The two lowest ³Pᵉ levels of Li⁺, with the nucleus screened at κ = 0.06

Two electrons move in continuous space around a fixed nucleus of charge 3. In atomic units,
H = p₁²/2 + p₂²/2 − 3exp(−0.06r₁)/r₁ − 3exp(−0.06r₂)/r₂ + 1/r₁₂.
The ³Pᵉ sector has L = 1, even parity and antisymmetry in the positions of 1 and 2. It has no s orbitals, so its continuum starts at E∞, the screened 2p energy of Li²⁺. Enclose its lowest levels E₁ ≤ E₂, relative to the binding energies Bₖ = E∞ − Eₖ, taking the bound on E₃ from a homotopy.

Bounds and the final ranges are rounded outwards (lower ends down, upper ends up), but Ritz values along the path to the nearest. Gaps, shortfalls and margins come from the printed numbers, unless stated otherwise.

The start. Dropping 1/r₁₂ leaves H(0), two electrons in −3exp(−0.06r)/r. Counting nodes in interval arithmetic gives −0.9536705837 ≤ E∞ ≤ −0.9536705835. Every other orbital with l ≥ 1 lies above −0.35, and twice that exceeds E∞, so below E∞ one electron stays in 2p. Screening raises a level by between 0 and 0.18:
orbital | Coulomb | screened ≥ | Coulomb + 0.18
2p | −1.125000 | −0.953671 | −0.945000
3p | −0.500000 | −0.340676 | −0.320000
4p | −0.281250 | −0.137107 | −0.101250
5p | −0.180000 | −0.053198 | 0
6p | −0.125000 | −0.016798 | 0.055000
Adding E∞, the lowest ³Pᵉ levels of H(0) are at least −1.90735 (2p²), −1.29435 (2p3p), −1.09078 (2p4p), −1.00687 (2p5p) and −0.97047 (2p6p).

The homotopy. H(t) = H(0) + t/r₁₂ increases with t, so a lower bound on a level holds for all later t. Each step picks a t at which level j is still under the known bound ρ on level j + 1, and bounds level j by Temple's inequality, Eⱼ ≥ ⟨H⟩ − σ²/(ρ − ⟨H⟩), for a function of 87 terms with variance σ². It starts from H(0)'s level 5, and rounds each bound down:
t | known | ⟨H(t)⟩ | σ² | new
0.405 | E₅ ≥ −0.97047 | −0.970989 | 1.97e-7 | E₄ ≥ −0.97137
0.865 | E₄ ≥ −0.97137 | −0.972321 | 5.89e-7 | E₃ ≥ −0.97295
So the index falls from 5 to 3, and that level's Ritz value at t = 1 is −0.95778.

The lowest Ritz values along the path, in the homotopy's space of 87 terms, with – for those above E∞:
t | E₁ | E₂ | E₃ | E₄
0 | −1.90734 | −1.29434 | −1.09077 | −1.00687
0.25 | −1.78728 | −1.22565 | −1.05250 | −0.98392
0.5 | −1.67213 | −1.16186 | −1.01737 | −0.96361
0.75 | −1.56184 | −1.10316 | −0.98565 | –
1 | −1.45638 | −1.04974 | −0.95778 | –

Temple and Lehmann. Take the bound on E₃ as ρ = −0.97295. No level lies between E₂ and ρ, so (H − E₂)(H + 0.97295) ≥ 0. Any ψ with ⟨H⟩ < −0.97295 and variance σ² then gives E₂ ≥ ⟨H⟩ − σ²/(−0.97295 − ⟨H⟩). Temple's bound uses the second Rayleigh–Ritz function, and Lehmann's the function that maximizes the right-hand side, among
ψ = AP(Ω) exp(−1.5r₁ − 0.87r₂) + AP(Ω − 2) exp(−2.2r₁ − 2.2r₂) − (1 ↔ 2),
where wⱼ = xⱼ + iyⱼ, A = w₁z₂ − z₁w₂, and each P(n) is any polynomial of degree n in r₁, r₂, r₁₂ (absent for n < 0). The table gives the Ritz upper bound, that function's variance, the two lower bounds, and the gap from Lehmann to Ritz.
Ω | terms | Ritz | σ² | Temple | Lehmann | gap/B₂ | seconds
1 | 4 | −1.028 | 0.0176 | −1.35 | −1.30 | 2.8 | 0.06
2 | 11 | −1.0484 | 0.00152 | −1.069 | −1.0578 | 0.098 | 0.1
3 | 23 | −1.0496 | 2.78e-4 | −1.0533 | −1.0508 | 0.012 | 0.3
4 | 42 | −1.049739 | 1.72e-5 | −1.04997 | −1.04985 | 0.0012 | 0.6
5 | 69 | −1.0497444 | 1.84e-6 | −1.049769 | −1.049756 | 1.2e-4 | 1
6 | 106 | −1.04974476 | 1.24e-7 | −1.0497464 | −1.04974574 | 1.0e-5 | 3
7 | 154 | −1.04974477 | 2.09e-8 | −1.04974505 | −1.04974494 | 1.8e-6 | 5
Interval arithmetic certifies −1.04974494 ≤ E₂ ≤ −1.04974477, and the upper bound gives the scale B₂ ≈ 0.09607.

A certificate of 9 terms:
ψ = (1 + 0.092r₁₂ − 0.13r₂² − 0.026r₁² − 0.05r₂r₁₂ − 0.0012r₂⁴) A exp(−1.5r₁ − 0.87r₂) + (1.5 + 1.9r₂r₁₂ − 0.28r₁₂²) A exp(−2.2r₁ − 2.2r₂) − (1 ↔ 2)
has ⟨H⟩ ≈ −1.04944 and σ² ≈ 3.99e-4. Subtracting 3.99e-4/0.07649 gives E₂ ≥ −1.0547, which is 0.052 B₂ short of the upper bound. Refitting without each term in turn, with unrounded coefficients, multiplies the shortfall by 13, 1.6, 5.5, 2.0, 2.4, 1.5, 6.4, 3.1, 1.4.

What mattered for E₂. With the space at Ω = 6 restricted in one way at a time, the unrounded bounds lie this far from the unrounded Ritz value at Ω = 7, in units of B₂:
restriction | terms | Ritz above | Lehmann below
full space | 106 | 1.3e-7 | 1.0e-5
without exp(−2.2r₁ − 2.2r₂) | 84 | 3.9e-6 | 4.5e-4
no r₁₂ in P | 37 | 0.018 | 0.30
even powers of r₁₂ in P | 64 | 3.4e-4 | 0.061
P linear in r₁₂ | 64 | 7.4e-5 | 0.0058
P quadratic in r₁₂ | 83 | 1.1e-6 | 1.7e-4

Level 1. The lower bound on E₂, rounded down, now serves as ρ = −1.05, with
ψ = AP(Ω) exp(−1.5r₁ − 1.5r₂) + AP(Ω − 2) exp(−3.3r₁ − 3.3r₂) − (1 ↔ 2).
Ω | terms | Ritz | σ² | Temple | Lehmann | gap/B₁ | seconds
0 | 1 | −1.41 | 0.0594 | −1.58 | −1.58 | 0.34 | 0.03
1 | 3 | −1.4527 | 0.00778 | −1.473 | −1.463 | 0.020 | 0.06
2 | 8 | −1.45625 | 5.25e-4 | −1.4576 | −1.45686 | 0.0012 | 0.2
3 | 16 | −1.456365 | 6.20e-5 | −1.45652 | −1.456438 | 1.5e-4 | 0.3
5 | 47 | −1.4563764 | 1.33e-6 | −1.4563797 | −1.4563782 | 3.6e-6 | 1
7 | 104 | −1.456376476 | 1.35e-8 | −1.456376510 | −1.456376497 | 4.2e-8 | 3
So −1.456376497 ≤ E₁ ≤ −1.456376476, and the upper bound gives the scale B₁ ≈ 0.5027.

A certificate of 8 terms:
ψ = (1 + 0.22r₁₂ + 0.13r₂² − 0.016r₁r₂ − 0.016r₁₂² + 0.0093r₂³ − 0.03r₁r₂² + 0.02r₁r₂r₁₂) A exp(−1.5r₁ − 1.5r₂) − (1 ↔ 2)
has ⟨H⟩ ≈ −1.456327 and σ² ≈ 9.46e-5. Subtracting 9.46e-5/0.406327 gives E₁ ≥ −1.45656, which is 3.7e-4 B₁ short of the upper bound. Refitted without each term in turn, the shortfall grows by factors of 420, 72, 8.4, 1.4, 5.2, 1.4, 5.9, 8.7.

Uncertified moments of three trial functions for E₁, where a cusp is the mean logarithmic slope of ψ/A at contact:
function | Ritz, Ω = 2 | Lehmann, Ω = 2 | Ritz, Ω = 7
⟨r₁⟩ = ⟨r₂⟩ | 1.915 | 1.895 | 1.919
⟨r₁₂⟩ | 2.852 | 2.816 | 2.860
⟨1/r₁₂⟩ | 0.4128 | 0.4172 | 0.4122
cusp in r₁ (Kato's value: −1.5) | −1.515 | −1.510 | −1.500
cusp in r₁₂ (Kato's value: 0.25) | 0.198 | 0.220 | 0.249

What the starting level buys:
start at t = 0 | steps in t | E₃ ≥ | margin over E₂'s upper bound, in B₂
E₃ ≥ −1.09078 | none | −1.09078 | too low
E₄ ≥ −1.00687 | 0.575 | −1.00848 | 0.43
E₅ ≥ −0.97047 | 0.405, 0.865 | −0.97295 | 0.80

What follows. One unit of energy is about 27.211 eV, and the approximate values come from the lower ends. The last 2 columns show how far each lower bound falls short of the best upper one, divided by that level's scale.
k | Bₖ | ≈ Bₖ in eV | H(0) | Lehmann
1 | 0.502705892 to 0.502705914 | 13.7 | 0.90 | 4.2e-8
2 | 0.09607418 to 0.09607436 | 2.61 | 2.5 | 1.8e-6
The third ³Pᵉ level is bound by at most 0.020.